Contact forces on a line: energy bounds for AAABC with masses 1 : 3 : 6

Particles on a continuous line, at zero total momentum, have H = Σpᵢ²/2mᵢ − Σgᵢⱼ δ(xᵢ − xⱼ), with ħ = 1, masses m_A = 1, m_B = 3 and m_C = 6, and couplings g_AA = −1, g_AB = 1, g_AC = 2 and g_BC = 2. Like particles are bosons. Bound the bottom E of the spectrum of AAABC, and test its stability.

Bounds given as decimals are rounded outwards (lower ones down, upper ones up), and decimal values of ε down. Percentages come from the printed numbers.

Pairs. If the kinetic energy is shared out as Σaᵢⱼpᵢⱼ², with pᵢⱼ conjugate to xᵢ − xⱼ, each attractive pair contributes at least −g²/4a. With μ the reduced mass, the naive a = 1/(8μ) drops the pairs' overall motion, and Hall and Post's a = (mᵢ + mⱼ)/(2μΣm) does not. Their optimized version also mixes spectators' momenta into each pᵢⱼ (particles are numbered alphabetically). Percentages are gaps to the best upper bound, relative to its size.
The attractive pairs AB, AC and BC get a = (1/6, 7/48, 1/16) and E ≥ 3 × (−3/2) + 3 × (−48/7) − 16 = −575/14 (276%), or a = (2/9, 49/144, 3/16) and E ≥ 3 × (−9/8) + 3 × (−144/49) − 16/3 ≥ −17.53 (61%). With p₁₄ = (p₁ − p₄)/2 − (101/300)(p₂ + p₃) − (97/300)p₅, p₁₅ = (p₁ − p₅)/2 − (115/272)(p₂ + p₃) − (111/272)p₄ and p₄₅ = (p₄ − p₅)/2 − (7/39)(p₁ + p₂ + p₃), the shares can be a = (0.2160, 0.4091, 0.2194), rounded down, and E ≥ −15.37 (41%).

Orderings. Cut space into the orderings of the particles, and split each contact's g into shares y and y′ for the two orderings that meet there. In one ordering, give the particles numbers u that step up by y from left to right. Completing the squares |∂ᵢΨ + 2mᵢuᵢΨ|², with Σmu shifted to 0, absorbs those shares and leaves the energy ε = −2[Σmu² − (Σmu)²/Σm], so E ≥ min ε. One choice is y = g/2. Another is Barta's, 2mᵢuᵢ = −∂ᵢ ln ψ for ψ = exp(−Σκᵢⱼ|xᵢ − xⱼ|) with κ = μg, and then ε is ψ's local energy. Mirror images are counted together.
Here κ = −1/2 (AA), 3/4 (AB), 12/7 (AC) and 4 (BC).
ordering | ε for y = g/2 | 2mu from ψ | its ε
AAABC | −7 | −41/28, −69/28, −97/28, −7/4, 64/7 | −17.59
AAACB | −65/8 | −41/28, −69/28, −97/28, 8/7, 25/4 | −16.73
AABAC | −29/2 | −41/28, −69/28, −13/4, −55/28, 64/7 | −14.77
AABCA | −89/8 | −41/28, −69/28, −13/4, 40/7, 41/28 | −9.67
AACAB | −46/3 | −41/28, −69/28, −16/7, −1/28, 25/4 | −11.06
AACBA | −23/2 | −41/28, −69/28, −16/7, 19/4, 41/28 | −9.38
ABAAC | −7 | −41/28, −19/4, −27/28, −55/28, 64/7 | −14.20
ABACA | −443/24 | −41/28, −19/4, −27/28, 40/7, 41/28 | −9.10
ACAAB | −203/24 | −41/28, −40/7, 27/28, −1/28, 25/4 | −10.77
BAAAC | −5/2 | −25/4, 1/28, −27/28, −55/28, 64/7 | −15.88
Halving is limited by ABACA, where u = (0, 1/2, 1, 2, 3) and E ≥ −2[139/4 − (35/2)²/12] = −443/24 (69%). Barta's choice is limited by AAABC, and gives E ≥ −17.59 (61%).

Best shares. Maximizing min ε, with y + y′ ≥ g at each contact, is a convex problem, whose solution is rounded here. The last column compares its multipliers with the orderings' probabilities in the best one-term trial state, each rounded so that they add up to 1.
ordering | y | ε | probability
AAABC | −0.5, −0.5, 0.98, 1.02 | −11.22 | 0.083 / 0.054
AAACB | −0.5, −0.5, 1.35, 0.98 | −11.08 | 0.109 / 0.078
AABAC | −0.5, 0.47, 0.02, 1.25 | −11.16 | 0.063 / 0.049
AABCA | −0.5, 0.66, 1.01, 0.75 | −11.20 | 0.215 / 0.236
AACAB | −0.5, 0.89, 0.65, 0.66 | −11.22 | 0.084 / 0.081
AACBA | −0.5, 1.06, 0.99, 0.34 | −11.10 | 0.235 / 0.268
ABAAC | 0.03, 0.53, −0.5, 1.39 | −11.12 | 0.034 / 0.031
ABACA | 0.15, 0.34, 0.94, 0.61 | −11.21 | 0.126 / 0.149
ACAAB | 0.48, 1.11, −0.5, 0.85 | −11.20 | 0.041 / 0.045
BAAAC | 0.97, −0.5, −0.5, 1.52 | −11.12 | 0.010 / 0.009
So E ≥ −11.22, and with six decimals in y, E ≥ −11.16 (2.2%, 0.09 s).

Upper bounds. The state exp(−Σ c × gap between neighbours) is continuous if each rate c depends only on the two groups that the gap separates, and an ordering then has weight Π1/c, as does its mirror image.
Barta's ψ has c = 41/28 (A|AABC), 25/4 (B|AAAC), 64/7 (C|AAAB), 55/14 (AA|ABC), 87/14 (AB|AAC), 201/28 (AC|AAB) and 207/28 (BC|AAA), and the weighted mean of its unrounded ε gives E ≤ −10.72. Rates (1.8, 6, 8.6, 4.1, 6.5, 7.4, 6.7) give −10.88, and a sum of six such terms gives −10.92 (5.5 s).

Result. The same method bounds the fragments, whose energies are the break-up thresholds. For the whole cluster, −11.16 ≤ E ≤ −10.92. The thresholds obey E(AABC) ≥ −9.61, E(ABC) + E(AA) ≥ −7.29, E(AAA) + E(BC) ≥ −4.00 and E(AAAC) ≥ −3.42, and the rest are no lower than the last, so AAABC is stable by at least 1.3.